Magnetization steps of spins 1 on a ring of 15 with third-neighbour bonds

All 15 sites have spin s = 1. H = Σ J Sᵢ·Sⱼ over 30 bonds:
J = 3 on 1–4, 1–13, 2–5, 2–14, 3–6, 3–15, 4–7, 5–8, 6–9, 7–10, 8–11, 9–12, 10–13, 11–14, 12–15
J = 1 on 1–2, 1–15, 2–3, 3–4, 4–5, 5–6, 6–7, 7–8, 8–9, 9–10, 10–11, 11–12, 12–13, 13–14, 14–15
Bound the lowest energy E(S) of each total spin. With M the total Sᶻ, which M are provably the ground state's in H − hM?

Bounds on E(S) are rounded outwards (lower ones down, upper ones up), and the largest ε is rounded up. Gaps, steps and percentages come from the printed numbers.

The polarized state has E(15) = 15×1 + 15×3 = 60. A magnon Σ uᵢS⁻ᵢ lowers this by ε if εuᵢ = Σⱼ J sⱼ(uᵢ − uⱼ). Here Σⱼ J sⱼ is 8 on every site, which leads to ε(ε − 3)²(ε² − 20ε + 95)²(ε⁴ − 37ε³ + 479ε² − 2543ε + 4681)² = 0. The largest ε is the top root of ε⁴ − 37ε³ + 479ε² − 2543ε + 4681, just under 14.8104 (2-fold). With each spin split into 2s spins 1/2, magnons are bosons whose hard cores and SᶻSᶻ repulsion (J > 0) only raise the energy, so E(15 − k) ≥ 60 − 14.8104k, and ε is the saturation field.

For S = 4, split H − 8M into solvable pieces and their symmetry images, whose minima add up to a lower bound. S(A) sums the spins on the sites A, and a ⊗ b → c gives the sizes of two spins and of their sum. M′ is a piece's own M:
  2 S₁·S₄ − 2M′ is least at 1 ⊗ 1 → 0: 2×(−2) − 2×0 = −4 [15 images]
  0.5 S(1,3)·S(4,15) − M′ is least at 2 ⊗ 2 → 1: 0.5×(−5) − 1×1 = −3.5 [15 images]
Bonds in several pieces get their full J: 2×0.5 = 1 on 1–2; 2 + 2×0.5 = 3 on 1–4 (and bonds equivalent by symmetry). The pieces' fields total 2×2 + 4×1 = 8 on every site. The sum is −15×4 − 15×3.5 = −112.5, so at M = S, E(S) ≥ −112.5 + 8S.

A moment bound minimizes ⟨H⟩ requiring only ⟨O†O⟩ ≥ 0 for spin polynomials O of a given degree (at degree 3, scalars and vectors on connected sites), and that S² acts as S(S+1) in the moments used. From degree 2 it also uses two facts about a sector's lowest state: ⟨[H, Sᵢ·Sⱼ×Sₖ]⟩ = 0, and ⟨[O, [H, O]]⟩ ≥ 0 for O = Σ c Sᵢ·Sⱼ. At S = 4 the sizes are 7 (<0.1 s), 231 (0.3 s) and 1857 (9 s) moments. Certified bounds on E(S), with the pieces retuned for each S:
S | multiplets | magnons ≥ | pieces ≥ | degree 1 ≥ | degree 2 ≥ | degree 3 ≥ | trial ≤
14 | 14 | 45.18 | 44.00 | 1.51 | 44.11 | 45.12 | 45.19
13 | 105 | 30.37 | 28.00 | −12.31 | 29.27 | 30.55 | 31.16
12 | 545 | 15.56 | 12.00 | −25.15 | 15.47 | 16.95 | 17.95
11 | 2170 | 0.75 | −3.50 | −37.00 | 2.69 | 4.30 | 5.62
10 | 6993 | −14.06 | −17.50 | −47.86 | −9.05 | −7.39 | −5.80
9 | 18,837 | −28.87 | −31.50 | −57.73 | −19.78 | −18.11 | −16.28
8 | 43,290 | −43.68 | −45.50 | −66.62 | −29.47 | −27.84 | −25.82
7 | 85,995 | −58.49 | −56.50 | −74.51 | −38.12 | −36.55 | −34.40
6 | 148,785 | −73.30 | −64.50 | −81.43 | −45.73 | −44.20 | −42.00
5 | 224,796 | −88.11 | −72.50 | −87.35 | −52.26 | −50.77 | −48.62
4 | 295,659 | −102.92 | −80.50 | −92.29 | −57.69 | −56.24 | −54.24
3 | 334,425 | −117.73 | −82.50 | −96.24 | −61.98 | −60.57 | −58.84
2 | 315,420 | −132.54 | −82.50 | −99.20 | −65.15 | −63.77 | −62.40
1 | 227,475 | −147.35 | −82.50 | −101.17 | −67.22 | −65.85 | −64.92
0 | 83,097 | −162.16 | −82.50 | −102.16 | −68.21 | −66.82 | −66.39

Relative to the spectrum's width, about 60 + 66.39 = 126.39, the worst gaps to the trial energies are 76% for magnons (at S = 0), 21% for pieces (at S = 4), 35% for degree 1 (at S = 14), 3.0% for degree 2 (at S = 6) and 1.7% for degree 3 (at S = 6).

M = S is lowest wherever its trial energy − hS is below the lower bound − hS′ of every other spin S′. That proves these steps below saturation:
  M = 0 between h = 0 and −65.85 + 66.39 = 0.54
  M = 14 between h = 45.19 − 30.55 = 14.64 and 60 − 45.19 = 14.81
The widest of these, at M = 0, spans 3.6% of the saturation field. The table leaves M = 1, 2, 3, 4, 5, 6, 7, 8, 9, 10, 11, 12 and 13 undecided.